Four strictly correlated electrons in a row of three model atoms

On a continuous line, the density ρ is a sum of normalized peaks, with weights 1.5 for exp(−1.5|x|), 1 for exp(−3|x − 5|) and 1.5 for exp(−3|x − 10|). Pairs at distance d repel with w = 1/d. V is the least mean repulsion of any plan, a joint distribution of the four positions with density ρ.

Bounds on the repulsion are rounded outwards (lower ones down, upper ones up), but the terms of a sum to the nearest. Gaps come from the printed numbers.

Let N(x) be the mean number to the left of x. For falling, convex w, Seidl's plan is optimal (Colombo, De Pascale and Di Marino): draw t uniformly from (0, 1), and put the electrons where N(x) = t, t + 1, t + 2 and t + 3. It keeps the count in every interval as steady as whole numbers allow. Here the electrons' territories meet at x = 0.27, 5.00 and 9.86.

To bound its energy, cut t into K equal slices. Since w is convex, a pair's mean repulsion in a slice is at least w at its mean distance (Jensen), and at most the chord of w there, drawn across all distances that the positions' ranges allow (w at the least, if they are unbounded). For K = 5, with the chords from unrounded positions:
t | ranges of the positions | mean positions | repulsion ≥ | ≤
0 to 0.2 | −∞ to −0.88, 0.27 to 0.61, 5.00 to 5.17, 9.86 to 9.98 | −1.55, 0.43, 5.08, 9.92 | 0.505 + 0.151 + 0.087 + 0.215 + 0.105 + 0.207 ≥ 1.27 | 1.66
0.2 to 0.4 | −0.88 to −0.42, 0.61 to 1.34, 5.17 to 5.54, 9.98 to 10.07 | −0.62, 0.91, 5.32, 10.02 | 0.654 + 0.168 + 0.094 + 0.227 + 0.110 + 0.213 ≥ 1.46 | 1.57
0.4 to 0.6 | −0.42 to −0.15, 1.34 to 4.47, 5.54 to 9.33, 10.07 to 10.21 | −0.27, 3.07, 7.43, 10.14 | 0.299 + 0.130 + 0.096 + 0.229 + 0.141 + 0.369 ≥ 1.26 | 2.13
0.6 to 0.8 | −0.15 to 0.05, 4.47 to 4.83, 9.33 to 9.69, 10.21 to 10.44 | −0.05, 4.68, 9.54, 10.31 | 0.211 + 0.104 + 0.097 + 0.206 + 0.178 + 1.299 ≥ 2.09 | 2.30
0.8 to 1 | 0.05 to 0.27, 4.83 to 5.00, 9.69 to 9.86, 10.44 to ∞ | 0.152, 4.922, 9.787, 10.774 | 0.210 + 0.104 + 0.094 + 0.206 + 0.171 + 1.013 ≥ 1.79 | 2.54

Averaging over the slices, with the last upper bound standing for V in gap/V:
K | V ≥ | V ≤ | gap/V | time
1 | 1.23 | no bound | – | 0.01 s
2 | 1.59 | 3.73 | 130% | 0.02 s
5 | 1.574 | 2.040 | 28% | 0.04 s
20 | 1.644 | 1.685 | 2.5% | 0.1 s
100 | 1.6488 | 1.6522 | 0.21% | 0.6 s
500 | 1.64926 | 1.64958 | 0.019% | 3 s

The dual certificate is the Kantorovich potential u, whose slope at x is the leftward force from the other electrons when one is at x. With u(−∞) = 0, uncertified and from unrounded positions:
x | ρ | N(x) | the others | u′ | u
−2 | 0.056 | 0.037 | 0.3, 5.0, 9.9 | 0.21 | 0.66
−1 | 0.25 | 0.167 | 0.5, 5.1, 10.0 | 0.46 | 0.98
0 | 1.1 | 0.750 | 4.8, 9.6, 10.4 | 0.06 | 1.31
1 | 0.25 | 1.333 | −0.5, 5.4, 10.0 | −0.36 | 1.09
2 | 0.056 | 1.463 | −0.3, 5.9, 10.1 | −0.10 | 0.87
3 | 0.016 | 1.493 | −0.3, 6.4, 10.1 | 0.01 | 0.84
4 | 0.077 | 1.523 | −0.2, 8.8, 10.2 | 0.01 | 0.85
5 | 1.5 | 2.000 | 0.3, 9.9, 12.5 | 0.02 | 0.87
6 | 0.075 | 2.475 | −0.3, 2.3, 10.1 | −0.04 | 0.84
7 | 0.0040 | 2.499 | −0.3, 3.4, 10.1 | 0.01 | 0.81
8 | 0.0058 | 2.502 | −0.3, 3.5, 10.1 | 0.15 | 0.88
9 | 0.11 | 2.537 | −0.2, 4.1, 10.2 | 0.69 | 1.23
10 | 2.2 | 3.250 | −0.7, 0.7, 5.2 | −0.06 | 2.33
11 | 0.11 | 3.963 | 0.2, 5.0, 9.8 | −0.78 | 1.13

Moving the peaks, with their shapes fixed (K = 200):
centres | V ≥ | V ≤
0, 2.5, 5 | 2.4883 | 2.4895
0, 3.75, 7.5 | 1.9226 | 1.9238
0, 7.5, 15 | 1.3804 | 1.3819
0, 10, 20 | 1.2473 | 1.2489